The binding threshold of a well with an algebraic tail in three dimensions

(a) A particle in three dimensions has H = −∇² + V with V = gP and P = 1/(1 + r²) − (5/2)/(1 + r²)² (ħ²/2m = 1). Enclose the coupling g* > 0 above which it has a negative level with angular momentum ℓ = 1.
(b) As in (a), with ℓ = 3.

Bounds are rounded outwards (lower ones down, upper ones up). Gaps and percentages come from the rounded numbers as printed.

(a) Writing ψ = rYf(r), with Y a spherical harmonic, makes f a radial function in 5 dimensions, with ∇²f = f″ + 4f′/r and weight r⁴. Put y = 1/(1 + r²) ∈ (0, 1], so that y′ = −2ry², r² = 1/y − 1 and P = y − 5y²/2. For real W(r), integrating ‖f′ + Wf‖² by parts gives H = A†A + U, with A = d/dr + W and U = V + div W − W², where div W = W′ + 4W/r. As A†A ≥ 0, H ≥ inf U, and a number lies under U if the difference can be written with no negative term. If U ≥ 0 at some g, nothing binds there or at any smaller g.

At g = 21, W = 63ry/10 has
  div W = 189y/10 + 63y²/5 and W² = 3969y/100 − 3969y²/100
  U = 21y/100 − 21y²/100 = (21/100)y(1 − y) ≥ 0
so g* ≥ 21.

Take f = φ = y³. Averaging over the normalized φ², ⟨yⁿ⁺¹⟩/⟨yⁿ⟩ = (2n + 7)/(2(n + 6)), so ⟨y⟩ = 7/12 and ⟨y²⟩ = 3/8. Then
  kinetic = ⟨36y − 36y²⟩ = 21 − 27/2 = 15/2
  potential/g = ⟨y − 5y²/2⟩ = 7/12 − 15/16 = −17/48
so it binds once g > (15/2)/(17/48) = 360/17, and g* ≤ 360/17 < 21.177.

So 21.000 ≤ g* ≤ 21.177, a gap of 0.84% of g* itself. Numerically (uncertified) g* ≈ 21.1111. On the same scale the lower bound misses it by 0.53%, and the upper by 0.31%.

(b) Writing ψ = r³Yf(r), with Y a spherical harmonic, makes f a radial function in 9 dimensions, with ∇²f = f″ + 8f′/r and weight r⁸. For real W(r), integrating ‖f′ + Wf‖² by parts gives H = A†A + U, with A = d/dr + W and U = V + div W − W², where div W = W′ + 8W/r.

At g = 76, W = 38ry/3 has
  div W = 266y/3 + 76y²/3 and W² = 1444y/9 − 1444y²/9
  U = 38y/9 − 38y²/9 = (38/9)y(1 − y) ≥ 0
so g* ≥ 76.

Take f = φ = y^(13/2). Averaging over the normalized φ², ⟨yⁿ⁺¹⟩/⟨yⁿ⟩ = (2n + 17)/(2(n + 13)), so ⟨y⟩ = 17/26 and ⟨y²⟩ = 323/728. Then
  kinetic = ⟨169y − 169y²⟩ = 221/2 − 4199/56 = 1989/56
  potential/g = ⟨y − 5y²/2⟩ = 17/26 − 1615/1456 = −51/112
so it binds once g > (1989/56)/(51/112) = 78, and g* ≤ 78.

So 76.00 ≤ g* ≤ 78.00, a gap of 2.6% of g* itself. Numerically (uncertified) g* ≈ 78.000. On the same scale the lower bound misses it by 2.6%, and the upper by under 0.01%.